Random springs in a harmonic kagome bilayer: the zero-point energy

Atoms of mass 1 on the infinite kagome bilayer (one layer directly above the other) have one displacement x each. A site has 4 in-plane bonds and 1 interlayer bond. A bond costs ½K(x_i − x_j)², with K = 4 (in-plane) and 1 (interlayer). Independently, with probability 2/3, each interlayer bond has its stiffness multiplied by 4.
Bound the quantum ground-state energy per atom, e, with ħ = 1.

Bounds and ranges, including those in percent, are rounded outwards (lower ends down, upper ends up). Gaps and other percentages come from the printed bounds.

Let ξ = 1 or 4 be the factor on an interlayer bond's stiffness, so that ξ_k = ⟨ξᵏ⟩ = 3, 11, 43, 171. With D the force-constant matrix in mass-weighted coordinates, e = ½ tr √D per atom. This is 1.979390 to 1.979417 if every ξ = 1, and 2.158222 to 2.158258 if every ξ = 4. It is jointly concave in the ξ's and, as a trace norm, jointly convex in their square roots. By Jensen's inequality, the uniform crystal with ξ = 3 gives e ≤ 2.1028, and that with ξ = 25/9 = ⟨√ξ⟩² gives e ≥ 2.0898. Raising one ξ lowers D^(−1/2), and with it the slope of e in any other, so e is also concave in the probability. Two pure domains thus give e ≥ 1/3 × 1.979390 + 2/3 × 2.158222 ≥ 2.0986.

At most μ₀ = 1 mode per atom can have ω > 0. The moments μ_k = tr Dᵏ per atom are sums over closed walks on the springs. Staying on one has the weight K(1/m_i + 1/m_j), and stepping to another at the same atom ±K/m. Using one interlayer bond j times brings a factor ξ_j:
μ₁ = 16 + ξ₁ = 19
μ₂ = 320 + 32ξ₁ + 2ξ₂ = 438
μ₃ = 6912 + 960ξ₁ + 96ξ₂ + 4ξ₃ = 11020
μ₄ = 154624 + 27648ξ₁ + 3584ξ₂ + 256ξ₁² + 256ξ₃ + 8ξ₄ = 291672

Now 2e sums ω over the modes, and μ_k sums ω²ᵏ. By Hölder's inequality, e ≤ ½√(μ₀μ₁) ≤ 2.1795 and e ≥ ½√(μ₁³/μ₂) ≥ 1.9786. Polynomials that are nonnegative for ω ≥ 0 and have no odd power beyond ω, summed over the modes, do better:
(ω − 3)²(ω − 5)²(ω² + 16ω + 79) = ω⁶ − 83ω⁴ + 3811ω² − 15360ω + 17775 ≥ 0, so 30720e ≤ 17775μ₀ + 3811μ₁ − 83μ₂ + μ₃, or e ≤ 2.1111.
ω(ω − 4)²(ω − 5)²(101ω³ + 1818ω² + 11821ω + 29160) = 101ω⁸ − 8682ω⁶ + 291381ω⁴ − 5769200ω² + 11664000ω ≥ 0, so 23328000e ≥ 5769200μ₁ − 291381μ₂ + 8682μ₃ − 101μ₄, or e ≥ 2.0664.

Such polynomials with n double roots need the moments up to μ_2n, and the best roots are Gauss nodes. The moments are exact, from an expansion in the fluctuations of ξ with the listed number of terms.
n | μ_2n/μ_(2n−1) | terms | e ≥ | e ≤ | gap/upper bound | seconds from n − 1 to n
2 | 26.5 | 36 | 2.070 | 2.111 | 1.9% | 0.003
3 | 28.1 | 130 | 2.0900 | 2.1032 | 0.63% | 0.004
4 | 29.1 | 418 | 2.0950 | 2.1011 | 0.29% | 0.005
5 | 29.8 | 1258 | 2.0968 | 2.1003 | 0.17% | 0.01
6 | 30.3 | 3668 | 2.09791 | 2.09989 | 0.094% | 0.02
8 | 30.9 | 29406 | 2.09873 | 2.09961 | 0.042% | 0.2
10 | 31.2 | 225990 | 2.09904 | 2.09951 | 0.022% | 2
12 | 31.3 | 1693918 | 2.099189 | 2.099462 | 0.013% | 17
In all, 2.099189 ≤ e ≤ 2.099462.

The random mixture lies 0.02% to 0.05% above two pure domains. At other probabilities, with n = 11:
probability | μ₁ | μ₂ | e ≥ | e ≤ | excess over domains
0.1 | 17.3 | 366.6 | 1.99738 | 1.99772 | 0.003% to 0.023%
0.25 | 17.75 | 385.5 | 2.02455 | 2.02491 | 0.02% to 0.05%
0.5 | 18.5 | 417 | 2.06944 | 2.06980 | 0.02% to 0.05%
0.75 | 19.25 | 448.5 | 2.11390 | 2.11426 | 0.01% to 0.04%
0.9 | 19.7 | 467.4 | 2.14039 | 2.14075 | 0.0007% to 0.0193%